A quantum dot of 15 unit cubes in two layers

Layer 1:
· A B ·
C D E F
G H I ·

Layer 2:
· J K ·
· L M ·
· N O ·

Layers are stacked along z, with x to the right and y up the page. Bound the lowest eigenvalue λ of the continuum −∇² in the union of A to O, with ψ = 0 on its surface. How much does λ rise when one cube is removed?

Bounds, including those on each rise, are rounded outwards (lower ones down, upper ones up). Gaps and rises come from the printed bounds.

Enlarging the dot lowers λ, so the enclosing 4×3×2 box gives λ ≥ π²(1/16 + 1/9 + 1/4) ≥ 4.180. The ball of the same volume 15, with a radius just under 1.5300, lies lower too (Faber–Krahn), so λ ≥ π²/1.5300² ≥ 4.216. Along a wall-to-wall chord of length ℓ, the kinetic energy is at least π²/ℓ² per unit probability. Summed over the axis-parallel chords through a point, 1/ℓ² is 1/16 + 1/9 + 1/4 = 61/144 in D and E; 1/9 + 1/9 + 1/4 = 17/36 in H and I; 1/9 + 1/4 + 1/4 = 11/18 in A, B, J, K, L, M, N and O; 1/16 + 1/4 + 1 = 21/16 in C; 1/9 + 1/4 + 1 = 49/36 in G; 1/16 + 1 + 1 = 33/16 in F. So λ ≥ 61π²/144 ≥ 4.180.

A plane section, which costs at least its own lowest level (certified separately), can replace two of the chords. Each cube then pays for its section and for the chord normal to it.

normal | sections and their lower bounds | a cheapest cube | λ ≥
x | ADHJLN, BEIKMO 3.56; CG 12.33; F 19.73 | D: 3.56 + π²/16 | 4.17
y | CDEFLM 4.48; GHINO 4.69; ABJK 4.93 | D: 4.48 + π²/9 | 5.57
z | ABCDEFGHI 2.57; JKLMNO 3.56 | A: 2.57 + π²/4 | 5.03

The inscribed 2×3×2 box ABDEHIJKLMNO gives λ ≤ 11π²/18 ≤ 6.032. A better trial state mixes the normalized ground states of three boxes, each extended by zero: u₁ on ABDEHIJKLMNO (2×3×2, level 6.032), u₂ on CDEGHI (3×2×1, level 13.44) and u₃ on CDEF (4×1×1, level 20.36). Where they overlap, (∫uᵢuⱼ, ∫∇uᵢ·∇uⱼ) is (0.394, 1.84) for u₁u₂; (0.364, 1.53) for u₁u₃; (0.534, 6.93) for u₂u₃. These are rounded to the safe side, and ψ = 50u₁ + 3u₂ + 2u₃ has ∫ψ² ≥ 2710.408 and ∫|∇ψ|² ≤ 16223.56, so λ ≤ 5.986.

Hersch's method gives each shared face its own number p, and adds p∫ψ² over that face to the energy on one side and −p∫ψ² on the other, which changes nothing in total. Each cube then separates into intervals with these Robin coefficients at their ends (∞ at walls), and λ is at least the lowest cube's level. The table gives each interval's two coefficients and its ground state, with rounded constants and coordinates measured within the cube, and adds up the exact levels, each rounded down.

cube | x ends: ground state | y | z | level ≥
A | (∞, 0.02): sin(1.58x) | (−0.83, ∞): sin(0.702(1−y)) | (∞, 0.09): sin(1.63z) | 2.50 + 0.49 + 2.64 = 5.63
B | (−0.02, ∞): sin(1.56(1−x)) | (−0.8, ∞): sin(0.759(1−y)) | (∞, 0.09): sin(1.63z) | 2.42 + 0.57 + 2.64 = 5.63
C | (∞, −2.84): sinh(2.82x) | (0.75, ∞): sin(1.94(1−y)) | (∞, ∞): sin(πz) | −7.96 + 3.76 + 9.86 = 5.66
D | (2.84, 0.06): sin(1.22x + 0.40) | (0.54, 0.83): cos(1.10y − 0.46) | (∞, 0.25): sin(1.72z) | 1.47 + 1.21 + 2.94 = 5.62
E | (−0.06, 3.76): sin(1.21(1−x) + 0.31) | (0.76, 0.8): cos(1.17y − 0.57) | (∞, 0.17): sin(1.67z) | 1.46 + 1.37 + 2.79 = 5.62
F | (−3.76, ∞): sinh(3.76(1−x)) | (∞, ∞): sin(πy) | (∞, ∞): sin(πz) | −14.11 + 9.86 + 9.86 = 5.61
G | (∞, −2.27): sinh(2.22x) | (∞, −0.75): sin(0.845y) | (∞, ∞): sin(πz) | −4.92 + 0.71 + 9.86 = 5.65
H | (2.27, 0.04): sin(1.14x + 0.47) | (∞, −0.54): sin(1.12y) | (∞, 0.33): sin(1.76z) | 1.30 + 1.25 + 3.08 = 5.63
I | (−0.04, ∞): sin(1.54(1−x)) | (∞, −0.76): sin(0.828y) | (∞, 0.05): sin(1.60z) | 2.38 + 0.68 + 2.56 = 5.62
J | (∞, 0.01): sin(1.58x) | (−0.69, ∞): sin(0.935(1−y)) | (−0.09, ∞): sin(1.51(1−z)) | 2.48 + 0.87 + 2.28 = 5.63
K | (−0.01, ∞): sin(1.56(1−x)) | (−0.68, ∞): sin(0.949(1−y)) | (−0.09, ∞): sin(1.51(1−z)) | 2.44 + 0.90 + 2.28 = 5.62
L | (∞, 0.05): sin(1.60x) | (0.57, 0.69): cos(1.07y − 0.49) | (−0.25, ∞): sin(1.39(1−z)) | 2.56 + 1.13 + 1.94 = 5.63
M | (−0.05, ∞): sin(1.54(1−x)) | (0.62, 0.68): cos(1.08y − 0.52) | (−0.17, ∞): sin(1.45(1−z)) | 2.36 + 1.17 + 2.11 = 5.64
N | (∞, 0.12): sin(1.64x) | (∞, −0.57): sin(1.09y) | (−0.33, ∞): sin(1.33(1−z)) | 2.70 + 1.18 + 1.76 = 5.64
O | (−0.12, ∞): sin(1.49(1−x)) | (∞, −0.62): sin(1.03y) | (−0.05, ∞): sin(1.54(1−z)) | 2.22 + 1.05 + 2.36 = 5.63

Hence λ ≥ 5.61, set by F, which beats the planes' 5.57. Subdividing tightens this. Each row below uses the optimal p on its grid for the lower bound, and Rayleigh–Ritz with piecewise triquadratic functions for the upper one. Graded parts grow as 1:3:5 from both ends.

parts per side | numbers p | functions | lower | upper | gap/upper | time
1 | 24 | 53 | 5.64 | 5.88 | 4.1% | 10 ms
2 equal | 276 | 659 | 5.69 | 5.82 | 2.2% | 40 ms
4 equal | 2544 | 6407 | 5.747 | 5.805 | 1.0% | 0.6 s
4 graded | 2544 | 6407 | 5.763 | 5.801 | 0.66% | 0.6 s
6 graded | 8964 | 23003 | 5.779 | 5.799 | 0.34% | 8.0 s

Removing a cube can only raise λ. The same method encloses the new level, here for seven of the cubes, favouring the well-occupied ones, beside the (uncertified) probability that each held before. Rises are measured from [5.779, 5.799].

removed | probability | lower | upper | rise
A | 4.6% | 6.595 | 6.680 | 13% to 16%
B | 4.5% | 6.575 | 6.660 | 13% to 16%
D | 17% | 9.19 | 9.48 | 58% to 65%
E, which cuts off F | 16% | 8.92 | 9.22 | 53% to 60%
L | 15% | 8.97 | 9.24 | 54% to 60%
M | 14% | 8.69 | 8.95 | 49% to 55%
N | 4.9% | 6.658 | 6.743 | 14% to 17%